Sturmian bounds for H₁₃¹²⁺ as a centred cuboctahedron

Nucleus 1 (charge 1) is at the origin; nuclei 2–13 (charge 1) are 2.5 from the origin along the permutations of (±1,±1,0). They are held fixed. An electron in ℝ³, at distances r₁, …, r₁₃ from them, has H = −½Δ − 1/r₁ − … − 1/r₁₃ in atomic units. We enclose its ground energy E.

Bounds are rounded outwards (lower ones down, upper ones up), and the ratios Mv/v up for E's lower bound and down for its upper one. Gaps and percentages of −E come from the printed bounds.

The point group Oh makes the sites within {2–13} equivalent. The table gives the distances Rᵢⱼ, the potential of the other charges Zⱼ, and ⟨H⟩ (rounded up) in each nucleus's own 1s orbital. Distances, overlaps and matrices are shown rounded, but used unrounded.
site | to 1 | to 2–13 | Σ Zⱼ/Rᵢⱼ | 1s energy
1 | – | 2.5 (×12) | 4.80 | −5.18
2 | 2.5 | 2.5 (×4), 3.54 (×2), 4.33 (×4), 5 | 3.69 | −4.13
Site 1 gives E ≤ −5.18, and merging all 13 units of charge gives E ≥ −84.5.

In the inner product of −½Δ + k²/2, k/rᵢ = Σₙ Pᵢₙ/n, where Pᵢₙ projects on the n² Sturmians of shell n about site i (hydrogen orbitals, all with exponent k). So H ≥ −k²/2 exactly when K = Σ ZᵢPᵢₙ/n is at most k (Birman–Schwinger). Past shell N, replacing 1/n by 1/(N+1) raises K and gives a lower bound on E, while replacing it by 0 gives an upper bound. As Σₙ Pᵢₙ = 1, either leaves a finite matrix.

For N = 1, K ≤ 6.5 + ½Σ ZᵢPᵢ₁, and that sum's nonzero eigenvalues are those of Mᵢⱼ = S(Rᵢⱼ)Zⱼ, with the overlap S(R) = (1+kR)e^(−kR). For a positive v, the top one lies between the least and greatest (Mv)ᵢ/vᵢ (Collatz–Wielandt). At k = 7.1, S(2.5) = 3.7×10⁻⁷ and the rest are under 0.0005. With v = 1 the greatest ratio is 1.001. So K ≤ 6.5 + 1.001/2 ≤ 7.1, and E ≥ −25.205.
For the upper bound, K ≥ Σ ZᵢPᵢ₁. At k = 1.6, S(2.5) = 0.092, S(3.54) = 0.023, S(4.33) = 0.0078 and S(5) = 0.0030. Here are M, with its columns summed over equivalent sites, and a v:
M | 1 | 2–13 | v | Mv/v
1 | 1 | 1.099 | 7 | 1.627
2 | 0.092 | 1.447 | 4 | 1.607
So K reaches 1.607 ≥ 1.6, and E ≤ −1.28.

For N = 2, K ≤ 13/3 + Σ Zᵢ(2Pᵢ₁/3 + Pᵢ₂/6). The ground state is positive, hence symmetric, which leaves 5 functions: the 1s, the 2s and the 2p that points away from the centroid, each summed over equivalent sites and divided by the root of their number. With w = kR, overlaps along a bond are e^(−w) times −2w²/3 (1s, 2s), 1+w−2w²/3+w³/3 (2s, 2s), 2w(1+w)/3 (1s, facing 2p), w(1+w−w²)/3 (2s, facing 2p), 1+w−w³/3 (parallel 2pσ) and 1+w+w²/3 (2pπ). At k = 5.1, let G be the Gram matrix, and d be 5.1 − 13/3 divided by 2Zᵢ/3 or Zᵢ/6. Then G ≤ diag(d) proves K ≤ k.
G | 1s on 1 | 2s on 1 | 1s on 2–13 | 2s on 2–13 | 2p on 2–13 | d
1s on 1 | 1.000 | 0.000 | 0.0001 | −0.001 | −0.001 | 1.15
2s on 1 | 0.000 | 1.000 | −0.001 | 0.006 | 0.006 | 4.6
1s on 2–13 | 0.0001 | −0.001 | 1.000 | −0.001 | −0.001 | 1.15
2s on 2–13 | −0.001 | 0.006 | −0.001 | 1.007 | 0.004 | 4.6
2p on 2–13 | −0.001 | 0.006 | −0.001 | 0.004 | 1.003 | 4.6
diag(d) − G has the positive pivots 0.150, 3.60, 0.150, 3.59 and 3.60, so E ≥ −13.005.

More shells, with k tuned, give these bounds in interval arithmetic. Only functions invariant under Oh are needed, as the ground state is positive.
N | functions | tail 13/(N+1) | lower | upper | gap/(−E) | time
1 | 2 | 13/2 | −24.6 | −1.2 | 444% | 10 ms
2 | 5 | 13/3 | −12.6 | −2.0 | 201% | 10 ms
3 | 10 | 13/4 | −8.02 | −2.91 | 97% | 10 ms
4 | 17 | 13/5 | −6.01 | −3.73 | 43% | 10 ms
6 | 42 | 13/7 | −5.32 | −4.99 | 6.3% | 10 ms
8 | 84 | 13/9 | −5.285 | −5.251 | 0.65% | 20 ms
12 | 235 | 1 | −5.2740 | −5.2653 | 0.17% | 80 ms
16 | 506 | 13/17 | −5.2721 | −5.2687 | 0.065% | 0.3 s
20 | 931 | 13/21 | −5.2715 | −5.2696 | 0.036% | 1.1 s
From N = 12 to 20 the gap falls like N^−3.0. The upper bound passes site 1's −5.18 by N = 8. An uncertified Ritz calculation in 559 Gaussians gives −5.2707.

A cut only misprices the weight beyond it. Here, uncertified, are the N = 20 trial state's weights ⟨Pᵢₙ⟩ in percent, the Gaussians' ⟨1/rᵢ⟩ = −∂E/∂Zᵢ, and the same derivative of the N = 2 lower bound.
site | n=1 | 2 | 3 | 4 | 5 | 6 | 7 | n>7 | ⟨1/rᵢ⟩ | at N=2
1 | 33.1 | 36.4 | 20.4 | 7.8 | 1.8 | 0.1 | 0.2 | 0.2 | 1.10 | 2.50
2 | 0.6 | 2.7 | 9.3 | 21.4 | 30.0 | 23.4 | 9.3 | 3.3 | 0.400 | 1.87
So ⟨−½Δ⟩ ≈ −5.271 + 1.10 + 12×0.400 ≈ 0.63. Cutting only some sites from 16 shells to 2 drops the lower bound from −5.273 to −12.51 for {2–13} (137% of −E) and −5.294 for {1} (0.40%).

Taking one nucleus away, with the others fixed, releases its repulsion less the rise in E:
removed | N | new E | repulsion lost | net energy released
1 | 16 | [−4.4287, −4.4256] | 4.8 | [3.9541, 3.9591]
2 | 9 | [−4.902, −4.880] | [3.6894, 3.6895] | [3.297, 3.322]
Losing nucleus 1 provably releases most among these.